Proving Temple's hypothesis for ¹A₁, ³T₂ and ¹T₂ in HeH₄⁴⁺ (centred tetrahedron, R = 2 bohr)

Two electrons move in the continuum around fixed nuclei: H(1), H(2), H(3) and H(4) form a regular tetrahedron, at a distance R from He at its centre, where R = 2. In atomic units Ĥ = h₁ + h₂ + 1/r₁₂, with h = −∇²/2 − 2/r_He − 1/r_H(1) − 1/r_H(2) − 1/r_H(3) − 1/r_H(4). Energies omit the nuclear repulsion, 4·2/2 + 6·1/3.266 ≈ 5.837. The point group is Td, with He at (0, 0, 0) and H(1) at (1.15, 1.15, 1.15) and the others placed by symmetry. In each of the sectors ¹A₁ (totally symmetric), ³T₂ (transforming like z) and ¹T₂, the levels are E₀ ≤ E₁ ≤ …, with each multiplet counted once. How much repulsion must a bound on E₁ keep for Temple's inequality to bound E₀?

Bounds are rounded outwards (lower ones and ρ down, upper ones up). Gaps and widths come from the printed numbers, and the gaps are rounded up.

For a normalized ψ of K symmetrized correlated Gaussians, λ = ⟨Ĥ⟩ is an upper bound and r = (Ĥ − λ)ψ is the residual. If λ < ρ ≤ E₁, then (Ĥ − E₀)(Ĥ − ρ) ≥ 0, which gives Temple's E₀ ≥ λ − ‖r‖²/(ρ − λ). Even with half its kinetic energy, h is certified to stay above −6.8. So with T the electrons' kinetic energy and any s > 0, Ĥ + c ≥ (T + s)/2 for c = 13.6 + s/2. Dividing the product by Ĥ + c discounts the residual's short wavelengths, and gives the weighted bound E₀ ≥ λ − μ(ρ + c)/(ρ − λ) for a certified μ ≥ 2⟨r|(T + s)⁻¹|r⟩. Both norms are rounded up far enough to cover the rounding of λ.

The states of h below −0.89 are counted by the eigenvalues above 1 of its Birman–Schwinger kernel. Expanding that in 1925 Sturmians, with a bound on the rest, shows that eigenvalue number 27 is at most 0.968, so there are only 26: 4×a₁ + 5×t₂ + 2×e + t₁. Gaussian orbitals |i⟩ approximate those, and 2×t₂ + 2×a₁ + e more, marked °, allow for correlation. Bounds on their residuals prove h ≥ Σ eᵢ|i⟩⟨i| − 0.89(1 − P), where P projects on all 36. These are the main ones used below, with their radius about the centre of charge, their mean inverse distance from each kind of centre (which shows where they sit) and their e:

orbital | √⟨r²⟩ | ⟨1/r_He⟩ | ⟨1/r_H(1)⟩ | e
1a₁ | 0.864 | 2.00 | 0.50 | −4.004
1t₂ | 1.93 | 0.64 | 0.54 | −2.414
2a₁ | 2.17 | 0.79 | 0.52 | −2.261
2t₂ | 2.37 | 0.52 | 0.46 | −1.703
3t₂ | 3.4 | 0.44 | 0.34 | −1.321
3a₁ | 3.5 | 0.35 | 0.36 | −1.246
4a₁ | 3.4 | 0.50 | 0.36 | −1.201
4t₂ | 3.6 | 0.33 | 0.32 | −1.058
5t₂ | 4.4 | 0.30 | 0.28 | −0.967
5a₁° | 3.1 | 0.66 | 0.59 | −0.617
6a₁° | 2.5 | 1.70 | 0.49 | −0.554
7t₂° | 3.5 | 0.52 | 0.47 | −0.426

Without repulsion a configuration has its bare energy, the sum of its e. A state with an electron outside P is only known to lie above −4.004 − 0.89 = −4.894, a ceiling on every bound from these orbitals. Bazley's projection restores part of the repulsion: by Cauchy–Schwarz, 1/r₁₂ is at least the operator that is (Q r₁₂ Q)⁻¹ on a set Q of configurations and 0 elsewhere, so that replacement lowers every level. A bound is set either by an eigenvalue of the matrix inside Q or by something left outside. Q starts from the lowest two configurations. Each later step adds the lowest one outside if that holds the bound down, and otherwise the one that gains most at that step. The first few give a certificate: with their bare energies D on a diagonal and a rounded matrix M ≥ Q r₁₂ Q, completing squares in D + M⁻¹ − x leaves as many negative ones as there are eigenvalues below x. That is done with the exact M⁻¹ and shown rounded, without terms under 0.0005, and rounding M and x can leave it a little below the table's row for the same configurations. The conclusions use each table's last row, and not these short certificates. Each table also shows how far below λ the two bounds on E₀ fall with that ρ, rounded up.

¹A₁ has 6·7/2 (a₁⊗a₁) + 7·8/2 (t₂⊗t₂) + 3·4/2 (e⊗e) + 1·2/2 (t₁⊗t₁) = 56 configurations. With K = 64 (81 s), λ = −6.903472, ‖r‖² = 0.169, s = 5, c = 16.1 and μ = 1.38×10⁻⁵.

added to Q | its bare energy | ρ set by | ρ | ρ − λ | Temple gap | weighted gap
nothing |  | 1a₁ 2a₁ | −6.265 | 0.638472 | 0.265 | 0.000213
(1a₁)² | −4.004 − 4.004 = −8.008 | 1a₁ 2a₁ | −6.265 | 0.638472 | 0.265 | 0.000213
1a₁ 2a₁ | −4.004 − 2.261 = −6.265 | Q's matrix | −5.737 | 1.166472 | 0.145 | 0.000123
1a₁ 4a₁ | −4.004 − 1.201 = −5.205 | Q's matrix | −5.720 | 1.183472 | 0.143 | 0.000122
1a₁ 6a₁° | −4.004 − 0.554 = −4.558 | Q's matrix | −5.697 | 1.206472 | 0.141 | 0.000119
(1t₂)² | −2.414 − 2.414 = −4.828 | Q's matrix | −5.687 | 1.216472 | 0.139 | 0.000119
1a₁ 5a₁° | −4.004 − 0.617 = −4.621 | Q's matrix | −5.681 | 1.222472 | 0.139 | 0.000118
all 56 |  | Q's matrix | −5.651 | 1.252472 | 0.135 | 0.000116

Dropping the repulsion already gives ρ > λ. For the first three, with x = −5.721:

rows of M | rows of M⁻¹, to four decimals | diagonal of D + M⁻¹ − x
1.094  −0.397  −0.132 | 0.9954  0.2007  0.0701 | −1.2916
−0.397  2.133  −0.470 | 0.2007  0.5249  0.0849 | −0.0191
−0.132  −0.470  3.218 | 0.0701  0.0849  0.3260 | 0.8420

The quadratic form is about −1.292(v₁ − 0.155v₂ − 0.054v₃)² + 0.846(v₃ + 0.113v₂)² + 0.0012v₂². Outside Q nothing is below 1a₁ 3a₁ at −5.250, so E₁ ≥ −5.721, against the table's −5.720.

³T₂ has 6·7 (a₁⊗t₂) + 7·6/2 (t₂⊗t₂) + 7·3 (t₂⊗e) + 7·1 (t₂⊗t₁) + 3·1 (e⊗t₁) = 94 configurations. With K = 128 (120 s), λ = −5.886697, ‖r‖² = 0.0873, s = 5, c = 16.1 and μ = 7.37×10⁻⁶.

added to Q | its bare energy | ρ set by | ρ | ρ − λ | Temple gap | weighted gap
nothing |  | 1a₁ 2t₂ | −5.707 | 0.179697 | 0.486 | 0.000427
1a₁ 1t₂ | −4.004 − 2.414 = −6.418 | 1a₁ 2t₂ | −5.707 | 0.179697 | 0.486 | 0.000427
1a₁ 2t₂ | −4.004 − 1.703 = −5.707 | 1a₁ 3t₂ | −5.325 | 0.561697 | 0.156 | 0.000142
1a₁ 3t₂ | −4.004 − 1.321 = −5.325 | Q's matrix | −5.285 | 0.601697 | 0.146 | 0.000133
1a₁ 5t₂ | −4.004 − 0.967 = −4.971 | Q's matrix | −5.278 | 0.608697 | 0.144 | 0.000132
1a₁ 7t₂° | −4.004 − 0.426 = −4.430 | Q's matrix | −5.271 | 0.615697 | 0.142 | 0.000130
2a₁ 2t₂ | −2.261 − 1.703 = −3.964 | Q's matrix | −5.269 | 0.617697 | 0.142 | 0.000130
all 94 |  | Q's matrix | −5.259 | 0.627697 | 0.140 | 0.000128

Dropping the repulsion already gives ρ > λ. For the first three, with x = −5.286:

rows of M | rows of M⁻¹, to four decimals | diagonal of D + M⁻¹ − x
2.08  −0.16  −0.45 | 0.4988  0.0366  0.0703 | −0.6332
−0.16  2.39  −0.11 | 0.0366  0.4218  0.0193 | 0.0008
−0.45  −0.11  3.25 | 0.0703  0.0193  0.3181 | 0.2791

The quadratic form is about −0.633(v₁ − 0.058v₂ − 0.111v₃)² + 0.287(v₃ + 0.082v₂)² + 0.0010v₂². Outside Q nothing is below 1a₁ 4t₂ at −5.062, so E₁ ≥ −5.286, against the table's −5.285.

¹T₂ has 6·7 (a₁⊗t₂) + 7·8/2 (t₂⊗t₂) + 7·3 (t₂⊗e) + 7·1 (t₂⊗t₁) + 3·1 (e⊗t₁) + 1·2/2 (t₁⊗t₁) = 102 configurations. With K = 128 (120 s), λ = −5.815610, ‖r‖² = 0.0992, s = 5, c = 16.1 and μ = 1.08×10⁻⁵.

added to Q | its bare energy | ρ set by | ρ | ρ − λ | Temple gap | weighted gap
nothing |  | 1a₁ 2t₂ | −5.707 | 0.108610 | 0.914 | 0.001034
1a₁ 1t₂ | −4.004 − 2.414 = −6.418 | 1a₁ 2t₂ | −5.707 | 0.108610 | 0.914 | 0.001034
1a₁ 2t₂ | −4.004 − 1.703 = −5.707 | 1a₁ 3t₂ | −5.325 | 0.490610 | 0.203 | 0.000238
1a₁ 3t₂ | −4.004 − 1.321 = −5.325 | Q's matrix | −5.272 | 0.543610 | 0.183 | 0.000216
1a₁ 5t₂ | −4.004 − 0.967 = −4.971 | Q's matrix | −5.264 | 0.551610 | 0.180 | 0.000213
1a₁ 7t₂° | −4.004 − 0.426 = −4.430 | Q's matrix | −5.256 | 0.559610 | 0.178 | 0.000210
(1t₂)² | −2.414 − 2.414 = −4.828 | Q's matrix | −5.254 | 0.561610 | 0.177 | 0.000209
all 102 |  | Q's matrix | −5.244 | 0.571610 | 0.174 | 0.000206

Dropping the repulsion already gives ρ > λ. For the first three, with x = −5.273:

rows of M | rows of M⁻¹, to four decimals | diagonal of D + M⁻¹ − x
1.875  −0.231  −0.537 | 0.5691  0.0620  0.0981 | −0.5759
−0.231  2.348  −0.144 | 0.0620  0.4338  0.0299 | −0.0002
−0.537  −0.144  3.205 | 0.0981  0.0299  0.3298 | 0.2778

The quadratic form is about −0.576(v₁ − 0.108v₂ − 0.170v₃)² + 0.295(v₃ + 0.137v₂)² + 0.0009v₂². Outside Q nothing is below 1a₁ 4t₂ at −5.062, so E₁ ≥ −5.273, against the table's −5.272.

Below, E₀ is enclosed by λ and the smallest gap. Separate Ritz calculations bound E₁ from above. The width of E₀'s enclosure is given relative to the ionization energy (the ion's ground energy, from a separate trial function, less this level's upper bound: −4.002 + 6.903 = 2.901 for ¹A₁, −4.002 + 5.886 = 1.884 for ³T₂, −4.002 + 5.815 = 1.813 for ¹T₂).

sector | leading configurations of E₀ → E₁ (uncertified) | E₀ | width | E₁ | E₁ − E₀
¹A₁ | (1a₁)² (93%) → 1a₁ 2a₁ (87%) | [−6.903588, −6.903472] | 0.0040% | [−5.651, −5.602] | [1.252, 1.302]
³T₂ | 1a₁ 1t₂ (98%) → 1a₁ 2t₂ (95%) | [−5.886825, −5.886697] | 0.0068% | [−5.259, −5.244] | [0.627, 0.643]
¹T₂ | 1a₁ 1t₂ (94%) → 1a₁ 2t₂ (90%) | [−5.815816, −5.815610] | 0.011% | [−5.244, −5.223] | [0.571, 0.593]

The second Ritz value of ψ's Gaussians, −5.579 in ¹A₁, −5.214 in ³T₂ and −5.165 in ¹T₂, is above E₁ and would be a false ρ. The lowest triplet is ³T₂, as the same methods give ³A₁ ≥ −5.781, ³E ≥ −5.127 and at least −4.894 in every other sector.